Bound states of a waveguide link with two leads

· · ← A ·
· · · B ·
· C D E F
← G · H ·

A to H are unit squares. Each arrow continues its row or column to infinity. With hard walls, bound the eigenvalues λₙ of −∇² below the continuum.

Bounds are rounded outwards (lower ones down, upper ones up). Gaps and binding energies come from the printed numbers.

The leads are 1 wide, so the continuum's edge is π² = 9.869604. Hersch's method gives each shared border its own number p, and adds p∫ψ² over that border to the energy on one side and −p∫ψ² on the other, which changes nothing in total. Each piece then separates into intervals with these Robin coefficients at their ends (∞ at walls), and λ₁ is at least the lowest piece's level. The table gives each interval's two coefficients and its ground state, with rounded constants and coordinates measured within the piece, and adds up the exact levels, each rounded down.

piece | x ends: ground state | y ends: ground state | level ≥
A | (1.99, ∞): sin(2.29(1−x)) | (−0.7, ∞): sin(0.921(1−y)) | 5.22 + 0.84 = 6.06
B | (∞, ∞): sin(πx) | (−1.9, 0.7): cosh(1.94(1−y) + 0.38) | 9.86 − 3.76 = 6.10
C | (∞, −0.1): sin(1.50x) | (0.7, ∞): sin(1.92(1−y)) | 2.26 + 3.68 = 5.94
D | (0.1, −1.9): cosh(1.97x + 0.051) | (∞, ∞): sin(πy) | −3.88 + 9.86 = 5.98
E | (1.9, 2): cos(1.70x − 0.84) | (2, 1.9): cos(1.70y − 0.86) | 2.90 + 2.90 = 5.80
F | (−2, ∞): sinh(1.92(1−x)) | (∞, ∞): sin(πy) | −3.67 + 9.86 = 6.19
G | (1.99, ∞): sin(2.29(1−x)) | (∞, −0.7): sin(0.921y) | 5.22 + 0.84 = 6.06
H | (∞, ∞): sin(πx) | (∞, −2): sinh(1.92y) | 9.86 − 3.67 = 6.19

The leads at A and G, with p = −1.99, have π² − 1.99² ≥ 5.90. So λ₁ ≥ 5.80.

Cutting off a lead 1.5 widths down with a Robin wall of coefficient κ leaves a tail that costs at least its threshold minus κ². So λₙ is at least the smaller of that and the cut region's n-th level, which finite elements bound by Lehmann–Goerisch. The same functions, with tails that decay at the rate κ, give upper bounds. Binding is the edge minus the upper bound.

n | κ | lower | upper | binding/edge | gap/binding
1 | 1.82 | 6.55361 | 6.55379 | 33.6% | 0.0054%
2 | 1.139 | 8.57056 | 8.57115 | 13.2% | 0.045%
3 | 0.749 | 9.30811 | 9.30831 | 5.69% | 0.036%

Neumann cuts at the arrows' tails leave level 4 at or above 11.49, so exactly three levels lie below the edge. The maps give the trial probabilities in percent (uncertified), with the sign of ψ, or ± where both signs matter.

n = 1, with under 1% in the leads:
 ·  · <1  ·
 ·  ·  9  ·
 1  9 67  7
<1  ·  7  ·

n = 2, with 14% in the leads:
  ·   ·  <1   ·
  ·   ·  <1   ·
+37  +8  −1  <1
+40   ·  <1   ·

n = 3, with 35% in the leads:
  ·   · +47   ·
  ·   · +15   ·
 <1  <1  −2  <1
 <1   ·  −1   ·